Is there a gap in a qutrit chain with the moves 01 ↔ 10 and 02 ↔ 20?

Each site of an infinite chain has the states |0⟩, |1⟩, |2⟩, and H = Σhᵢ, where hᵢ acts on 2 consecutive sites as P₁ + P₂ + (1/2)P₃, with orthogonal projectors on
P₁: |01⟩ + 2|10⟩
P₂: 3|02⟩ − 2|20⟩
P₃: |22⟩
Bound Δ, the infimum of the positive spectrum over all finite defects and domain walls between zero-energy states.

All bounds are rounded outwards (lower ones down, upper ones up). The percentage width comes from the printed bounds, as does the factor after “at least”, which is rounded down.

The moves conserve the counts N(1) and N(2). Up to period 3, the repeating patterns on which no term acts are 0, 1, 12 and 112.

Upper bounds. H maps a finite defect in such patterns only to other shapes and positions of it, and any positive level among these is at least Δ (z is the Bloch phase per step, tried at ±1). A search of hundreds of defects for low levels gave these examples:
- …000 1 000… only hops, in steps of 1. On it 5H = 5 + 2z + 2z⁻¹. At z = −1 this is 1/5.
- …000 2 000… only hops, in steps of 1. On it 13H = 13 − 6z − 6z⁻¹. At z = 1 this is 1/13.
- …1212 0 1212… and …2121 0 2121… form a closed class, which travels in steps of 2. On it 65H = [[33,−30+26z⁻¹], [−30+26z,97]]. At z = −1 the lowest level is (65 − 8√65)/65 ≤ 0.00772213.

On 3 sites, h₁+h₂ splits the strings on which it acts into connected classes:
001 010 100 (and 1 more with this spectrum): [[1,2,0], [2,5,2], [0,2,4]]/5, eigenvalues 0, 3/5, 7/5
002 020 200: [[9,−6,0], [−6,13,−6], [0,−6,4]]/13, eigenvalues 0, 7/13, 19/13
012 102 120: [[13,26,0], [26,97,−30], [0,−30,20]]/65, characteristic polynomial x(65x² − 130x + 29), eigenvalues 0, (65 − 6√65)/65, (65 + 6√65)/65
021 201 210: [[45,−30,0], [−30,33,26], [0,26,52]]/65, characteristic polynomial x(65x² − 130x + 61), eigenvalues 0, (65 − 2√65)/65, (65 + 2√65)/65
022 202 220: [[31,−12,0], [−12,26,−12], [0,−12,21]]/26, characteristic polynomial (x − 1)(676x² − 1352x + 363), eigenvalues (26 − √313)/26, 1, (26 + √313)/26
122 (and 1 more with this spectrum): 1/2
222: 1

Lower bounds. Let εₘ be the least nonzero level of m consecutive terms with open ends. Terms more than 1 apart commute, so their products are ≥ 0, and ‖h‖ ≤ 1. Squaring the block and adding its translates, as Knabe did, then gives Δ ≥ (mεₘ − 1)/(m − 1), which no length below makes positive. More flexibly, a semidefinite program makes Σᵢⱼhᵢhⱼ/(m − |i − j|) − γΣhᵢ/m + Y⊗1 − 1⊗Y ≥ 0 on the block, where Y acts on the excited states of m − 1 terms, within each class of strings that they connect. Over all translates Y cancels and only distant products are missing, so H² ≥ γH and Δ ≥ γ.
m | largest matrix | εₘ ≥ | in the class of | unknowns in Y | γ | seconds
2 | 3 | 0.2557 | 012 | 3 | none | 0.03
3 | 6 | 0.1415 | 0012 | 24 | 0.00662 | 0.1
4 | 10 | 0.0895 | 00012 | 146 | 0.00772211 | 0.3
5 | 20 | 0.0624 | 000012 | – | not run | 0.1
6 | 35 | 0.0469 | 0000012 | – | not run | 0.3
7 | 70 | 0.0372 | 00000012 | – | not run | 0.7

What mattered at m = 4. Each version of that inequality is limited by a worst block state (uncertified), whose products at distance 0, 1, … add up to about the best γ, in units of its energy. With Y = 0 it has 12, 35, 38, 15% of its energy on successive terms, whereas Y forces equal shares.
version | % of its energy in the leading parts of h | products by distance | γ
Y = 0 | P₂: 50, P₁: 50 | 1.000, −1.215, 0.002, 0.0001 | none
no products beyond distance 1 | P₂: 60, P₁: 40 | 1.0000, −0.9997 | 0.000264
full | P₁: 50, P₂: 50 | 1.0000, −0.9923, ≈0, ≈0 | 0.00772211

So 0.00772211 ≤ Δ ≤ 0.00772213, a width of under 0.001% of the upper bound. The level ε₇ exceeds Δ by a factor of at least 4.8.